Contact forces on a line: energy bounds for AAB, AAC and AABC with masses 3 : 4 : 1

Particles on a continuous line, at zero total momentum, have H = Σpᵢ²/2mᵢ − Σgᵢⱼ δ(xᵢ − xⱼ), with ħ = 1, masses m_A = 3, m_B = 4 and m_C = 1, and couplings g_AA = 1, g_AB = 2, g_AC = 2 and g_BC = 1. Like particles are bosons. Bound the bottom E of the spectrum of AAB, AAC and AABC, and test its stability.

Bounds given as decimals are rounded outwards (lower ones down, upper ones up), and decimal values of ε down. Percentages come from the printed numbers.

Pairs. If the kinetic energy is shared out as Σaᵢⱼpᵢⱼ², with pᵢⱼ conjugate to xᵢ − xⱼ, each attractive pair contributes at least −g²/4a. With μ the reduced mass, the naive a = 1/[2μ(N − 1)], for N particles, drops the pairs' overall motion, and Hall and Post's a = (mᵢ + mⱼ)/(2μΣm) does not. Their optimized version also mixes spectators' momenta into each pᵢⱼ (particles are numbered alphabetically). Percentages are gaps to the best upper bound, relative to its size.
For AAB, the attractive pairs AA and AB get a = (1/6, 7/48) and E ≥ −3/2 + 2 × (−48/7) = −213/14 (59%), or a = (1/5, 49/240) and E ≥ −5/4 + 2 × (−240/49) ≥ −11.046 (16%). With p₁₂ = (p₁ − p₂)/2 and p₁₃ = (p₁ − p₃)/2 − (1/6)p₂, the shares can be a = (0.12500, 0.23437), rounded down, and E ≥ −10.534 (10%).
For AAC, the attractive pairs AA and AC get a = (1/6, 1/3) and E ≥ −3/2 + 2 × (−3) = −15/2 (48%), or a = (2/7, 8/21) and E ≥ −7/8 + 2 × (−21/8) = −49/8 (21%). With p₁₂ = (p₁ − p₂)/2 and p₁₃ = (p₁ − p₃)/2 + (1/9)p₂, the shares can be a = (0.19738, 0.44946), rounded down, and E ≥ −5.717 (13%).
For AABC, the attractive pairs AA, AB, AC and BC get a = (1/9, 7/72, 2/9, 5/24) and E ≥ −9/4 + 2 × (−72/7) + 2 × (−9/2) − 6/5 ≥ −33.03 (96%), or a = (2/11, 49/264, 8/33, 25/88) and E ≥ −11/8 + 2 × (−264/49) + 2 × (−33/8) − 22/25 ≥ −21.29 (26%). With p₁₂ = (p₁ − p₂)/2, p₁₃ = (p₁ − p₃)/2 − (5/38)p₂ − (1/38)p₄, p₁₄ = (p₁ − p₄)/2 + (19/86)p₂ + (23/86)p₃ and p₃₄ = (p₃ − p₄)/2 + (2/7)(p₁ + p₂), the shares can be a = (0.11780, 0.20879, 0.31425, 0.16112), rounded down, and E ≥ −19.62 (16%).

Orderings. Cut space into the orderings of the particles, and split each contact's g into shares y and y′ for the two orderings that meet there. In one ordering, give the particles numbers u that step up by y from left to right. Completing the squares |∂ᵢΨ + 2mᵢuᵢΨ|², with Σmu shifted to 0, absorbs those shares and leaves the energy ε = −2[Σmu² − (Σmu)²/Σm], so E ≥ min ε. One choice is y = g/2. Another is Barta's, 2mᵢuᵢ = −∂ᵢ ln ψ for ψ = exp(−Σκᵢⱼ|xᵢ − xⱼ|) with κ = μg, and then ε is ψ's local energy. Mirror images are counted together.
For AAB, κ = 3/2 (AA) and 24/7 (AB).
ordering | ε for y = g/2 | 2mu from ψ | its ε
AAB | −33/4 | −69/14, −27/14, 48/7 | −10.546
ABA | −12 | −69/14, 0, 69/14 | −8.097
Halving is limited by ABA, where u = (0, 1, 2) and E ≥ −2[16 − 10²/10] = −12 (26%). Barta's choice is limited by AAB, and gives E ≥ −10.546 (10%).
For AAC, κ = 3/2 (AA) and 3/2 (AC).
ordering | ε for y = g/2 | 2mu from ψ | its ε
AAC | −24/7 | −3, 0, 3 | −6
ACA | −12 | −3, 0, 3 | −3
Halving is limited by ACA, where u = (0, 1, 2) and E ≥ −2[13 − 7²/7] = −12 (137%). Barta's choice is limited by AAC, and gives E ≥ −6 (19%).
For AABC, κ = 3/2 (AA), 24/7 (AB), 3/2 (AC) and 4/5 (BC).
ordering | ε for y = g/2 | 2mu from ψ | its ε
AABC | −122/11 | −45/7, −24/7, 212/35, 19/5 | −1012/49
AACB | −16 | −45/7, −24/7, 11/5, 268/35 | −18.60
ABAC | −212/11 | −45/7, −4/5, 24/7, 19/5 | −16.15
ABCA | −212/11 | −45/7, −4/5, 4/5, 45/7 | −14.18
ACAB | −356/11 | −45/7, −4/5, −3/7, 268/35 | −14.57
BAAC | −152/11 | −268/35, 3/7, 24/7, 19/5 | −16.54
Halving is limited by ACAB, where u = (0, 1, 2, 3) and E ≥ −2[49 − 19²/11] = −356/11 (92%). Barta's choice is limited by AABC, and gives E ≥ −1012/49 (23%).

Best shares. Maximizing min ε, with y + y′ ≥ g at each contact, is a convex problem, whose solution is rounded here. The last column compares its multipliers with the orderings' probabilities in the best one-term trial state, each rounded so that they add up to 1. For AAB:
ordering | y | ε | probability
AAB | 0.5, 1.106 | −9.576 | 0.622 / 0.599
ABA | 0.894, 0.894 | −9.591 | 0.378 / 0.401
So E ≥ −9.591, and with six decimals in y, E ≥ −9.582 (0.22%, 0.04 s).
For AAC:
ordering | y | ε | probability
AAC | 0.5, 1.35 | −5.139 | 0.741 / 0.696
ACA | 0.65, 0.65 | −5.070 | 0.259 / 0.304
So E ≥ −5.139, and with six decimals in y, E ≥ −5.121 (1.2%, <0.01 s).
For AABC:
ordering | y | ε | probability
AABC | 0.5, 1.184, 0.997 | −16.90 | 0.213 / 0.194
AACB | 0.5, 1.468, 0.003 | −16.90 | 0.096 / 0.093
ABAC | 0.945, 0.816, 1.185 | −16.89 | 0.246 / 0.246
ABCA | 1.029, 0.5, 0.815 | −16.90 | 0.127 / 0.138
ACAB | 0.679, 0.532, 0.971 | −16.90 | 0.111 / 0.118
BAAC | 1.055, 0.5, 1.321 | −16.89 | 0.207 / 0.211
So E ≥ −16.90, and with six decimals in y, E ≥ −16.892 (0.24%, 0.03 s).

Upper bounds. The state exp(−Σ c × gap between neighbours) is continuous if each rate c depends only on the two groups that the gap separates, and an ordering then has weight Π1/c, as does its mirror image.
For AAB, ψ has c = 69/14 (A|AB) and 48/7 (B|AA), and the weighted mean of its unrounded ε gives E ≤ −9.541. Rates (5, 6.7) give −9.555, and a sum of six such terms gives −9.561 (0.2 s).
For AAC, ψ has c = 3 (A|AC) and 3 (C|AA), and the weighted mean of its ε gives E ≤ −5. Rates (3.2, 2.8) give −5.045, and a sum of six such terms gives −5.062 (0.2 s).
For AABC, ψ has c = 45/7 (A|ABC), 268/35 (B|AAC), 19/5 (C|AAB), 69/7 (AA|BC) and 253/35 (AB|AC), and the weighted mean of its unrounded ε gives E ≤ −16.78. Rates (6.6, 7.7, 3.7, 9.5, 7.5) give −16.828, and a sum of six such terms gives −16.852 (3.0 s).

Result. The same method bounds the fragments, whose energies are the break-up thresholds. For AAB, −9.582 ≤ E ≤ −9.561. The thresholds obey E(AB) ≥ −24/7 and E(AA) ≥ −3/4, so AAB is stable by at least 6.1. For AAC, −5.121 ≤ E ≤ −5.062. The thresholds obey E(AC) ≥ −3/2 and E(AA) ≥ −3/4, so AAC is stable by at least 3.5. For AABC, −16.892 ≤ E ≤ −16.852. The thresholds obey E(AAB) ≥ −9.582, E(ABC) ≥ −6.500, E(AAC) ≥ −5.121 and E(AC) + E(AB) ≥ −4.929, and the rest are no lower than the last, so AABC is stable by at least 7.2.